Enclosing the natural occupation numbers of 3,4-dimethylenethiophene

3,4-Dimethylenethiophene, C₆H₆S, is the planar ring S–CH–C(CH₂)–C(CH₂)–CH, numbered 1 to 5 in that order, with C6 on C3 and C7 on C4. The ring atoms lie on a circle in the yz plane, with z pointing from its centre to S1 and numbers increasing from +z towards +y, and outside bonds are radial (120° angles within substituents). Its bonds, and their symmetric copies, are S1–C2 = 1.67, C2–C3 = 1.45, C3–C4 = 1.51, C3–C6 = 1.36 and C–H = 1.09 Å. Ĥ is the Coulomb Hamiltonian of 8 π electrons (50 more are frozen) in 7 orbitals: π₁² π₂² π₃² π₄² of Hartree–Fock (RHF) in cc-pVDZ, and the 3 virtual π combinations closest to the STO-3G space. Its rounded integrals define a finite-basis problem, not the continuum one. Energies are in mEh, with totals counted from E(RHF) = −628.102 Eh. The Fock levels are π₁ −535 (33% on S1), π₂ −398 (34% on S1), π₃ −378 (19% each on C2 and C5), π₄ −224 (26% each on C2 and C5), π₅ 105 (26% on S1), π₆ 278 (17% each on C3 and C4) and π₇ 411 (32% each on C3 and C4). Percentages are uncertified weights of orbitals on atoms and, below, of vectors in excitations i → a of the RHF determinant (only the largest are listed).

ψ is the lowest of 254 ¹A₁ states (in C₂v), and n₁ ≥ … ≥ n₇ are the eigenvalues of its spin-summed one-electron density matrix. Given sharp floors L under its energy and β under the next level, bound them from the energies E and occupations of trial states φ: configuration interaction truncated by excitation rank. Bounds are rounded outwards. Widths are taken from the printed bounds; other table entries, intermediate steps and diagnostics use unrounded values.

As an exception, sums of occupations come from their rounded bounds. The margin (±) from Weyl's inequality is rounded up.

The second ¹A₁ level (36% π₄² → π₅²), rounded down, is β = 123. A verified Cholesky factorization of Ĥ − β plus a rank-one term proves that only ψ lies below it (this step needs the whole matrix, and is not timed below). A converged Temple bound gives L ≈ −87.659. By Eckart, the angle between φ and ψ has sin²θ ≤ (E − L)/(β − L). Half of any orbital's occupation is a probability, sin²α, and no measurement separates two states by more than their angle, so α moves by at most θ. By min–max this holds for each n_k.

CISD lies 6.8440 above L, so θ ≤ arcsin √(6.8440/210.659) ≈ 0.1813. Its n₅ = 0.1564 has α = 0.2835, so ψ's lies between 2 sin²(0.2835 − θ) and 2 sin²(0.2835 + θ), in [0.020, 0.402]. Its n₄ = 1.8525 has α = 1.2958, so ψ's lies between 2 sin²(1.2958 − θ) and 2 sin²(1.2958 + θ), in [1.611, 1.983]. Weyl's inequality with the trace distance gives only n₅ = 0.1564 ± 0.361, which does not even prove it positive. The last column divides by the uncertified true n₅ = 0.193.
φ | dimension | ms to find φ | E − L | θ ≤ | true θ (uncertified) | n₄ of φ | of ψ | n₅ of φ | of ψ | width/n₅
RHF | 1 | <0.1 | 87.7 | 0.702 | 0.41 | 2 | [1.167, 2] | 0 | [0, 0.833] | 4.3
CISD | 49 | 0.2 | 6.84 | 0.182 | 0.086 | 1.8525 | [1.611, 1.983] | 0.1564 | [0.020, 0.402] | 2.0
CISDT | 131 | 1 | 5.96 | 0.169 | 0.077 | 1.8479 | [1.624, 1.976] | 0.1609 | [0.027, 0.389] | 1.9
CISDTQ | 218 | 3 | 0.124 | 0.0243 | 0.0081 | 1.8173 | [1.788, 1.845] | 0.1921 | [0.164, 0.222] | 0.30
CISDTQ5 | 248 | 3 | 0.0890 | 0.0206 | 0.0065 | 1.8171 | [1.792, 1.841] | 0.1924 | [0.168, 0.218] | 0.26

With CISDTQ5's θ ≤ 0.0206:
occupation | φ's natural orbital | in φ | α | in ψ
n₁ | 77% π₁ | 1.9882 | 1.4940 | [1.981, 1.994]
n₂ | 77% π₂ | 1.9497 | 1.4116 | [1.936, 1.962]
n₃ | 100% π₃ | 1.9264 | 1.3777 | [1.910, 1.942]
n₄ | 100% π₄ | 1.8171 | 1.2636 | [1.792, 1.841]
n₅ | 99% π₅ | 0.1924 | 0.3153 | [0.168, 0.218]
n₆ | 99% π₆ | 0.0797 | 0.2009 | [0.064, 0.097]
n₇ | 100% π₇ | 0.0466 | 0.1532 | [0.034, 0.060]

The weak occupations, from n₅ on, add up to [0.26, 0.38], while 8 less the others gives [0.26, 0.39]. Between 0.02 and 1.98, a common rule for choosing active orbitals, lie n₂ to n₇, and provably no others. Lowering L by 0.1 would widen n₅ to [0.158, 0.230], by 1 to [0.116, 0.286] and by 10 to [0.019, 0.513].